Weighted clusters for the spin-1/2 ring-exchange model on a modulated square-octagon lattice, J = (1, 0.2, 0.5), K = 0.2

Spins 1/2 sit on an infinite square-octagon lattice with a periodic pattern of couplings. Its 2D cell has four sites (A1, A2, B1, B2), and A2(0,−1) is A2 shifted by (0,−1) cells. Each cell's six bonds form three symmetry classes:
class 1, J₁ = 1: A1–A2(0,−1) (making dimers)
class 2, J₂ = 0.2: A1–B1, A1–B2, A2–B1, A2–B2 (making squares)
class 3, J₃ = 0.5: B1–B2(−1,0) (making dimers)
H = Σ J Sᵢ·Sⱼ + K Σ R counts each bond once, with K = 0.2 and ħ = 1. Each cell has a term R on the ring A1–B1–A2–B2. It is the cyclic permutation of the four spins plus its inverse. Bound the ground-state energy per site, e.

Bounds are rounded outwards (lower ones down, upper ones up). Unless stated otherwise, gaps and percentages come from the printed numbers.

Let c₁, c₂, c₃ be the means of ⟨S·S⟩ over each class and r that of ⟨R⟩ over the rings. Then e = 0.25 c₁ + 0.2 c₂ + 0.125 c₃ + 0.05 r. One bond has S·S = −3/4, 1/4 at total spin 0, 1, with levels −0.75, 0.25 in class 1; −0.15, 0.05 in class 2; −0.375, 0.125 in class 3. R lies between −2 and 2. Term by term, e ≥ −(1/4) × 0.75 − 0.15 − (1/4) × 0.375 − (1/4) × 0.4 > −0.5313.

Any state bounds e from above. These repeat a unit along the given cell vectors, perhaps with commuting or disjoint gates on top, so that interval arithmetic can evaluate them on the infinite lattice.
optimized unit | repeated by | e ≤
eight unentangled spins | (1,1) (1,−1) | −0.1437
one 16-site cluster | (2,−2) (1,1) | −0.2821
one 16-site cluster joined by three 4-site gates | (2,−2) (1,1) | −0.2831

For Anderson's cluster bound, spread one cell's total couplings, 1 for c₁, 0.8 for c₂, 0.5 for c₃ and 0.2 for r, over the matching terms in a cluster, to make an operator W. Averaged over its symmetry copies, ⟨W⟩ = 4e in the ground state, so e ≥ λ/4 for its lowest eigenvalue λ. The weights can be tuned, and other terms added with weights that cancel over equivalent places, since neither changes that average. These are five of 38 clusters tried with tuned weights, each the best trade-off of bound and simplicity in its size range, except IV, picked as a weaker contrast:
I, a class-2 bond with its four neighbours and two further sites: A1, B1, A2, B2, A2(0,−1), B2(−1,0), B1(0,−1), B1(1,0)
II, A1 with its three neighbours and six further sites: A1, A2(0,−1), B1, B2, A2, B1(0,−1), B2(0,−1), A1(0,−1), B1(1,0), B2(−1,0)
III, a class-1 bond with its four neighbours and six further sites: A1, A2(0,−1), B1, B2, B1(0,−1), B2(0,−1), A2, A1(0,−1), B1(1,0), B2(−1,0), B1(1,−1), B2(−1,−1)
IV, a class-3 bond with its four neighbours and six further sites: B1, B2(−1,0), A1, A2, A1(−1,0), A2(−1,0), B2, B1(−1,0), A1(0,1), A2(0,−1), A1(−1,1), A2(−1,−1)
V, an octagon with its eight neighbours: A1, B1, B2(−1,0), A1(−1,0), A2(−1,−1), B2(−1,−1), B1(0,−1), A2(0,−1), A2, A1(0,−1), A2(−1,0), A1(−1,−1), B2, B1(−1,0), B2(0,−1), B1(−1,−1)

The table has certified lower bounds on e, with the number of free weights in brackets. The gap is from a row's best bound to the best trial state's energy, relative to 0.2956, that state's depth below the infinite-temperature energy 0.0125.
cluster | sites | bonds by class | equal weights | tuned weights | added pair terms | added four-site terms | gap | seconds
I | 8 | 1+5+2 | −0.3283 | −0.3124 (5) | −0.3112 (12) | −0.3106 (68) | 9.3% | 0.4
II | 10 | 1+8+2 | −0.3384 | −0.3024 (4) | −0.3019 (10) | −0.3009 (66) | 6.0% | 1
III | 12 | 1+8+4 | −0.3286 | −0.3021 (1) | −0.3012 (3) | −0.3002 (11) | 5.8% | 0.9
IV | 12 | 4+8+1 | −0.3140 | −0.3064 (1) | −0.3056 (3) | −0.3054 (11) | 7.5% | 1
V | 16 | 2+16+2 | −0.3527 | −0.3007 (3) | −0.2987 (9) | not run | 5.3% | 28
On V, tuned weights close 75% of the gap from −0.3527 and added pair terms 2.9%. The 10 sites of II beat the 12 of IV by 0.0045.

Number the sites of II from 1 to 10. Each row's terms share its weight evenly.
for | terms | equal weight | mean in a ground state of that W | tuned weight
c₁ | 1–2 | 1 | −0.713 | 1
c₂ | 1–3, 1–4 | 0.2 | −0.048 | 0.446
c₂ | 2–6, 2–7 | 0.2 | −0.013 | 0.408
c₂ | 3–5, 4–5 | 0.2 | −0.291 | 0.01
c₂ | 6–8, 7–8 | 0.2 | −0.487 | −0.064
c₃ | 3–10, 4–9 | 0.5 | −0.638 | 0.5
r | 1–3–5–4 | 0.1 | −0.582 | 0.132
r | 8–6–2–7 | 0.1 | −0.955 | 0.068
Equal weights let c₂ be −0.487 on 6–8 but −0.013 on the equivalent 2–6. Tuning gives these two terms the weights −0.032 and 0.20, and both means become −0.139 in a mixture of the tuned W's lowest states. For total Sᶻ = 0, 1, 2, 3, 4, W's lowest levels are −1.2097, −1.2097, −1.2097, −0.9568, −0.5348, and no other sector goes below the least of them. With these rounded weights, interval Cholesky factorization proves W ≥ −1.2097, so e ≥ −0.3025. The table's −0.3024 comes from a separate certificate, with the weights tuned to seven decimals.

That optimum still tells apart operators that the lattice makes equivalent. Added terms equalize the sets (a) and (b) in turn, each the best of up to four tried, using two of the six further free weights.
set | added terms | mean just before its turn | weight
(a) | S·S on 1–9, 1–10 | 0.083 | −0.146
(a) | S·S on 5–9, 5–10 | 0.099 | 0.146
(b) | S·S on 3–4 | 0.021 | 0.01
(b) | S·S on 6–7 | −0.041 | −0.01
The eight earlier weights are now 1, 0.369, 0.365, 0.14, −0.074, 0.5, 0.129, 0.071. With this rounding, W ≥ −1.2079, so e ≥ −0.3020, a gain of 0.0005. With unrounded weights, the two steps bring 79% and 21% of the gain. The table's −0.3019 comes from a separate certificate, with all ten free weights tuned to seven decimals.

The best lower bound is the table's entry for V with added pair terms, whose certificate isn't printed. So −0.2987 ≤ e ≤ −0.2831, which is 0.1394 to 0.1550 below the unentangled state's −0.1437. Diagonalizing 20 sites with periods (2,−3) (1,1) gives an uncertified −0.3001, which the lower bound rules out for the infinite lattice.
uncertified mean | optimum of cluster V | best trial state | difference × coefficient in e
c₁ | −0.6619 | −0.6915 | −0.0074
c₂ | −0.1242 | −0.0863 | 0.0076
c₃ | −0.6456 | −0.6744 | −0.0036
r | −0.5520 | −0.1735 | 0.0189
The last column adds up to 0.0155, which differs from cluster V's gap of 0.0156 owing to rounding.

Retuning cluster III, without added terms, at other values of K gives these bounds, beside its uncertified means:
K | e ≥ | c₁ | c₂ | c₃ | r
−0.4 | −0.3563 | −0.59 | −0.05 | −0.56 | 1.30
−0.2 | −0.3064 | −0.70 | −0.04 | −0.70 | 0.68
0 | −0.2883 | −0.72 | −0.08 | −0.73 | 0.05
0.4 | −0.3531 | −0.47 | −0.21 | −0.45 | −1.36
0.6 | −0.4327 | −0.34 | −0.24 | −0.29 | −1.75
1 | −0.6182 | −0.24 | −0.25 | −0.24 | −1.91
Used as a trial state at another K, the original ground state has energy e + (0.25 r)(K − 0.2), which can't be below that row's bound. Since e ≤ −0.2831, K = 0.4 gives r ≥ (−0.3531 + 0.2831)/0.05 ≥ −1.400 and K = 0 gives r ≤ (−0.2883 + 0.2831)/(−0.05) ≤ 0.104.